Where Temple's bound loses for ¹A₁ and ³B₂ in LiH₂³⁺ (isosceles triangle with apex angle 120°, R = 1.25 bohr)

Two electrons move in the continuum around fixed nuclei: H(1) and H(2) are each a distance R from Li, at an angle of 120°, where R = 1.25. In atomic units Ĥ = h₁ + h₂ + 1/r₁₂, with h = −∇²/2 − 1/r_H(1) − 3/r_Li − 1/r_H(2). Energies omit the nuclear repulsion, 2·3/1.25 + 1/2.165 ≈ 5.262. The point group is C2v, with H(1) at (0, 1.08, −0.38), Li at (0, 0, 0.25) and H(2) at (0, −1.08, −0.38). In each of the sectors ¹A₁ (totally symmetric) and ³B₂ (transforming like y), the levels are E₀ ≤ E₁ ≤ …, with each multiplet counted once. How is a trial function's residual spread over kinetic energy, and what does weighting it gain?

Bounds are rounded outwards (lower ones and ρ down, upper ones up), and gaps and percentages come from the printed numbers. Gaps, w and w·m are rounded up, and shares of ‖r‖² down.

Certified lower bounds on the levels of h include −6.113 (1a₁), −2.860 (1b₂), −2.726 (2a₁), −2.146 (3a₁), −1.442 (2b₂) and −1.273 (3b₂). Their sums bound the levels of Ĥ, as the repulsion is positive. Bazley's projection, 1/r₁₂ ≥ (Q r₁₂ Q)⁻¹ with Q spanned by the pairs of 43 orbitals, restores part of it:

sector | some low configurations without repulsion | Bazley's E₀ ≥ | Bazley's E₁ ≥
¹A₁ | (1a₁)² −12.226, 1a₁ 2a₁ −8.839, 1a₁ 3a₁ −8.259 | −10.621 | −7.980
³B₂ | 1a₁ 1b₂ −8.973, 1a₁ 2b₂ −7.555, 1a₁ 3b₂ −7.386 | −8.222 | −7.052

For a normalized ψ of K symmetrized correlated Gaussians, λ = ⟨Ĥ⟩ is an upper bound and r = (Ĥ − λ)ψ is the residual. If λ < ρ ≤ E₁, then (Ĥ − E₀)(Ĥ − ρ) ≥ 0, which gives Temple's E₀ ≥ λ − ‖r‖²/(ρ − λ). Even with half its kinetic energy, h is certified to stay above −11.1. So with T the electrons' kinetic energy and any s > 0, Ĥ + c ≥ (T + s)/2 for c = 22.2 + s/2. Dividing the product by Ĥ + c discounts the residual's short wavelengths, and gives the weighted bound E₀ ≥ λ − μ(ρ + c)/(ρ − λ) for a certified μ ≥ 2⟨r|(T + s)⁻¹|r⟩. Both norms are rounded up far enough to cover the rounding of λ.

Both norms come from m(t) = ⟨r|exp(−tT)|r⟩, in which kinetic energies above about 1/t are damped: ‖r‖² = m(0), and μ must be at least 2∫exp(−st)m(t)dt over t > 0. That integrand is convex, so trapezoids overestimate it, and any μ ≥ Σ w·m will do. The weight w is exp(−st) times the lengths of the intervals beside t, with 2/s for the unbounded one. Each sector's first table has m for several bases, and that sum for the largest, all rounded up. Its second compares some smaller bases' gaps with their error, estimated by the height δ of their λ above the best one.

¹A₁ has ρ = −7.98, s = 5 and c = 24.7:

t | m, K = 8 | m, K = 32 | m, K = 128 | w | w·m
0 | 13.0 | 2.66 | 0.385 | 1.00×10⁻⁶ | 3.85×10⁻⁷
1×10⁻⁶ | not computed | not computed | 0.0171 | 5.00×10⁻⁶ | 8.55×10⁻⁸
5×10⁻⁶ | not computed | not computed | 0.00454 | 1.90×10⁻⁵ | 8.63×10⁻⁸
2×10⁻⁵ | not computed | 0.336 | 0.00153 | 9.50×10⁻⁵ | 1.46×10⁻⁷
0.0001 | 5.13 | 0.113 | 0.000457 | 0.000480 | 2.20×10⁻⁷
0.0005 | 1.85 | 0.0331 | 0.000167 | 0.00190 | 3.18×10⁻⁷
0.002 | 0.720 | 0.0101 | 6.94×10⁻⁵ | 0.00941 | 6.54×10⁻⁷
0.01 | 0.175 | 0.00219 | 2.19×10⁻⁵ | 0.0457 | 1.01×10⁻⁶
0.05 | 0.0296 | 0.000492 | 3.93×10⁻⁶ | 0.148 | 5.82×10⁻⁷
0.2 | 0.00485 | 8.12×10⁻⁵ | 4.93×10⁻⁷ | 0.203 | 1.01×10⁻⁷

The sum is at most 3.59×10⁻⁶. With μ = 3.59×10⁻⁶ and λ = −10.5093446 the gap is 3.59×10⁻⁶·16.72/2.5293446 ≤ 0.0000238, against Temple's 0.385/2.5293446 ≤ 0.153. So E₀ ∈ [−10.5093684, −10.5093446].

K | λ | δ | ‖r‖² | μ | Temple gap/δ | weighted gap/δ
2 | −10.310 | 0.199 | 35.9 | 0.403 | 77 | 15
4 | −10.452 | 0.0573 | 23.0 | 0.120 | 162 | 14
8 | −10.497 | 0.0123 | 13.0 | 0.0275 | 420 | 15
16 | −10.5073 | 0.00204 | 5.94 | 0.00491 | 1152 | 16
32 | −10.50915 | 0.000195 | 2.66 | 0.000488 | 5394 | 17

³B₂ has ρ = −7.052, s = 5 and c = 24.7:

t | m, K = 16 | m, K = 64 | m, K = 256 | w | w·m
0 | 4.82 | 0.916 | 0.238 | 1.00×10⁻⁶ | 2.38×10⁻⁷
1×10⁻⁶ | not computed | not computed | 0.00703 | 5.00×10⁻⁶ | 3.52×10⁻⁸
5×10⁻⁶ | not computed | 0.147 | 0.00177 | 1.90×10⁻⁵ | 3.37×10⁻⁸
2×10⁻⁵ | not computed | 0.0646 | 0.000817 | 9.50×10⁻⁵ | 7.77×10⁻⁸
0.0001 | 1.03 | 0.0211 | 0.000345 | 0.000480 | 1.66×10⁻⁷
0.0005 | 0.379 | 0.00626 | 0.000145 | 0.00190 | 2.76×10⁻⁷
0.002 | 0.172 | 0.00235 | 5.68×10⁻⁵ | 0.00941 | 5.35×10⁻⁷
0.01 | 0.0481 | 0.000587 | 1.61×10⁻⁵ | 0.0457 | 7.36×10⁻⁷
0.05 | 0.0112 | 0.000103 | 2.74×10⁻⁶ | 0.148 | 4.06×10⁻⁷
0.2 | 0.00197 | 1.36×10⁻⁵ | 3.40×10⁻⁷ | 0.203 | 6.91×10⁻⁸

The sum is at most 2.58×10⁻⁶. With μ = 2.58×10⁻⁶ and λ = −8.2104836 the gap is 2.58×10⁻⁶·17.648/1.1584836 ≤ 0.0000394, against Temple's 0.238/1.1584836 ≤ 0.206. So E₀ ∈ [−8.2105230, −8.2104836].

K | λ | δ | ‖r‖² | μ | Temple gap/δ | weighted gap/δ
1 | −7.464 | 0.746 | 22.7 | 1.06 | 74 | 61
2 | −7.993 | 0.217 | 23.0 | 0.362 | 113 | 31
4 | −8.136 | 0.0745 | 16.2 | 0.120 | 201 | 26
8 | −8.191 | 0.0195 | 10.6 | 0.0367 | 477 | 29

At most 2.72 m(t) of ‖r‖² can lie at kinetic energies T < 1/t, so the rest lies higher. That share is shown for the largest basis, using a lower bound on its ‖r‖². The table also gives the factors by which the error and the two norms fall as K grows, and the enclosure's width relative to the ionization energy (the ion's ground energy, from a separate trial function, less this level's upper bound: −6.112 + 10.509 = 4.397 for ¹A₁, −6.112 + 8.210 = 2.098 for ³B₂).

sector | share of ‖r‖² | K | δ falls by | μ by | ‖r‖² by | width | seconds for the largest basis
¹A₁ | 1 − 2.72·0.0171/0.384 ≥ 87% at T > 1000000 | 8 → 32 | 63 | 56 | 4.9 | 0.00054% | 13
³B₂ | 1 − 2.72·0.00703/0.237 ≥ 91% at T > 1000000 | 2 → 8 | 11 | 9.9 | 2.2 | 0.0019% | 49